Moment hierarchy for the spin-1/2 Heisenberg model on a modulated dice lattice, J = (−1, 0.3, 1, 0.3)

Spins 1/2 sit on an infinite dice lattice with a periodic pattern of couplings. Its 2D cell has nine sites (A1 to A3, B1 to B3, C1, C2, D), and C2(−1,0) is C2 shifted by (−1,0) cells. Each cell's 18 bonds form four symmetry classes:
class 1, J₁ = −1: A1–B1, A2–B3, A3–B2 (making dimers)
class 2, J₂ = 0.3: A1–C1, A1–C2, A2–C1, A2–C2(−1,0), A3–C1, A3–C2(0,−1) (making a connected net)
class 3, J₃ = 1: A1–B2(0,1), A1–B3, A2–B1(−1,0), A2–B2, A3–B1, A3–B3(1,−1) (making hexagons)
class 4, J₄ = 0.3: A1–D(0,1), A2–D, A3–D(1,0) (making three-arm stars)
H = Σ J Sᵢ·Sⱼ counts each bond once, with ħ = 1. Bound the ground-state energy per site, e.

Bounds and proved ranges are rounded outwards (lower ends down, upper ends up). Gaps and percentages come from the printed numbers.

Let c₁, c₂, c₃, c₄ be the means of ⟨S·S⟩ over each class. Then e = −(1/3)c₁ + 0.2 c₂ + (2/3)c₃ + 0.1 c₄. Adding angular momenta shows −c₁ ≥ −1/4 on a bond, 2c₃ ≥ −1 on a two-arm star (A1, B3, B2(0,1)), 2c₃ + c₄ ≥ −5/4 on a three-arm star (A1, B3, B2(0,1), D(0,1)) and c₂ + 2c₃ ≥ −5/4 on a three-arm star (A1, B3, C1, B2(0,1)). Multiplying by 1/3, 1/30, 0.1 and 0.2 and summing gives e ≥ −0.4917.

Any state bounds e from above. These repeat a unit along the given cell vectors, perhaps with commuting or disjoint gates on top, so that interval arithmetic can evaluate them on the infinite lattice.
optimized unit | repeated by | e ≤
27 unentangled spins | (1,1) (1,−2) | −0.2519
27 spins with 54 commuting gates exp(−iθSᶻSᶻ), one a bond, in local axes | (1,1) (1,−2) | −0.3333
one 16-site and one 11-site cluster | (1,1) (1,−2) | −0.3440
one 16-site and one 11-site cluster joined by six 4-site and one 3-site gate | (1,1) (1,−2) | −0.3520

The matrix ⟨P†Q⟩ over any list of operators is positive semidefinite in every state. A ground state averaged over symmetries keeps its energy, so entries can be equated under translations and 6 point operations, and many vanish or coincide by spin symmetries and time reversal. Optimizing over the remaining entries, or moments, is a semidefinite program, whose dual certificate is verified in interval arithmetic. Lists are centred on A1, B1, C1 and D, with 1 included, and reach is the sum of an operator's sites' distances from the centre, in bonds. For example, with A1, B1, C1 as sites 0 to 2, the matrix's real part, summed over components, includes
P \ Q | S₀ | S₁ | S₂ | iS₀×S₁ | iS₀×S₂
S₀ | 3/4 | c₁ | c₂ | −c₁ | −c₂
S₁ | c₁ | 3/4 | ⟨S₁·S₂⟩ | c₁ | 0
S₂ | c₂ | ⟨S₁·S₂⟩ | 3/4 | 0 | c₂
iS₀×S₁ | −c₁ | c₁ | 0 | 3/8 − (1/2)c₁ | (1/2)⟨S₁·S₂⟩
iS₀×S₂ | −c₂ | 0 | c₂ | (1/2)⟨S₁·S₂⟩ | 3/8 − (1/2)c₂

rung | operators added (how many at each centre) | moments | e ≥ | relative gap to −0.3520 | uncertified c₁, c₂, c₃, c₄ | seconds
1 | Sᵢ to reach 1 (7+4+4+4) | 14 | −0.7560 | 115% | 0.53, −0.19, −0.70, −0.75 | <0.1
2 | Sᵢ to reach 3 (31+25+25+25) | 83 | −0.7560 | 115% | 0.53, −0.19, −0.70, −0.75 | <0.1
3 | Sᵢ·Sⱼ on bonds to reach 3 (18+18+18+18) | 154 | −0.4932 | 40% | 0.19, −0.12, −0.55, −0.41 | <0.1
4 | Sᵢ×Sⱼ on bonds to reach 3 (18+18+18+18) | 292 | −0.3929 | 12% | 0.14, −0.16, −0.43, −0.29 | 0.2
5 | rank-2 SᵢSⱼ on bonds to reach 3 (18+18+18+18) | 292 | −0.3929 | 12% | 0.14, −0.16, −0.43, −0.29 | 0.2
6 | products of spins two steps apart to reach 2 (63+45+45+45) | 909 | −0.3816 | 8.4% | 0.13, −0.12, −0.43, −0.26 | 0.9
7 | three-spin products to reach 2 (60+12+12+12) | 1063 | −0.3805 | 8.1% | 0.14, −0.12, −0.43, −0.27 | 1
8 | Sᵢ to reach 4 (43+49+49+49); Sᵢ·Sⱼ on bonds to reach 5 (42+39+39+39); Sᵢ×Sⱼ on bonds to reach 5 (42+39+39+39); rank-2 SᵢSⱼ on bonds to reach 5 (42+39+39+39); three-spin products to reach 4 (132+84+84+84) | 4163 | −0.3747 | 6.4% | 0.14, −0.12, −0.42, −0.28 | 36
Rank 2 is the symmetric traceless part of the tensor product, and pairs two steps apart get all three products. Three-spin products live on connected triples, as Sᵢ(Sⱼ·Sₖ) and Sᵢ·(Sⱼ×Sₖ). The levels of a two-arm star require 2c₃ ≥ −1, but rungs 1, 2 and 3 have −1.40, −1.40 and −1.10. Rung 4 has −0.86.

Starting from rung 7's −0.3805, each group of operators is either dropped or extended by one shell, and the extensions' gains were used to choose rung 8:
operators | e ≥ if dropped | next reach (how many) | moments | e ≥ if extended
Sᵢ | −0.3888 | 4 (43+49+49+49) | 1611 | −0.3787
Sᵢ·Sⱼ on bonds | −0.3806 | 5 (42+39+39+39) | 1419 | −0.3792
Sᵢ×Sⱼ on bonds | −0.3878 | 5 (42+39+39+39) | 1773 | −0.3777
rank-2 SᵢSⱼ on bonds | −0.3805 | 5 (42+39+39+39) | 2129 | −0.3805
products of spins two steps apart | −0.3880 | not run | – | –
three-spin products | −0.3816 | 3 (108+72+72+72) | 1428 | −0.3776
Dropping Sᵢ costs most, 0.0083 or 29% of that rung's gap. Adding Sᵢ·Sⱼ on bonds gained 0.2628 at first, but only 0.0001 of that is lost by dropping them now.

Rung 8 raises the −0.4917 worked out above to −0.3747, with a separate certificate that isn't printed. So −0.3747 ≤ e ≤ −0.3520, which is 0.1001 to 0.1228 below the unentangled state's −0.2519. Diagonalizing 18 sites with periods (1,0) (1,−2) gives an uncertified −0.3553. Minimizing and maximizing a mean under rung 7 and e ≤ −0.3520 bounds it too.
symmetry-averaged mean | rung 8, uncertified | best trial state | proved range
c₁ | 0.136 | 0.077 | −0.016 to 0.219
c₂ | −0.119 | −0.107 | −0.277 to 0.063
c₃ | −0.416 | −0.415 | not run
c₄ | −0.280 | −0.284 | −0.415 to 0.112
S·S on A1–A2 (2 steps) | −0.081 | not run | −0.179 to 0.092
S·S on A1–A2(0,1) (2 steps) | 0.203 | not run | ≥ 0.025
S·S on A1–B2 (3 steps) | 0.042 | not run | −0.207 to 0.226
S·S on A1–C1(0,1) (3 steps) | −0.077 | not run | not run
S·S on A1–A1(1,0) (4 steps) | −0.057 | not run | not run

At other values of the spin S, rung 7 and a state with commuting gates, its repeating unit and angles chosen afresh for each row, give these bounds, beside the rung's uncertified means, all divided by S²:
S | e/S² ≥ | e/S² ≤ | relative gap | c₁ | c₂ | c₃ | c₄ | S·S on A1–A2
1 | −1.2557 | −1.1484 | 9.3% | 0.62 | −0.40 | −1.29 | −1.13 | −0.35
3/2 | −1.1702 | −1.0982 | 6.6% | 0.64 | −0.36 | −1.16 | −1.10 | −0.37
2 | −1.1283 | −1.0745 | 5.0% | 0.65 | −0.34 | −1.10 | −1.08 | −0.37
5/2 | −1.1035 | −1.0606 | 4.0% | 0.66 | −0.32 | −1.07 | −1.06 | −0.38
3 | −1.0871 | −1.0516 | 3.4% | 0.67 | −0.31 | −1.04 | −1.05 | −0.38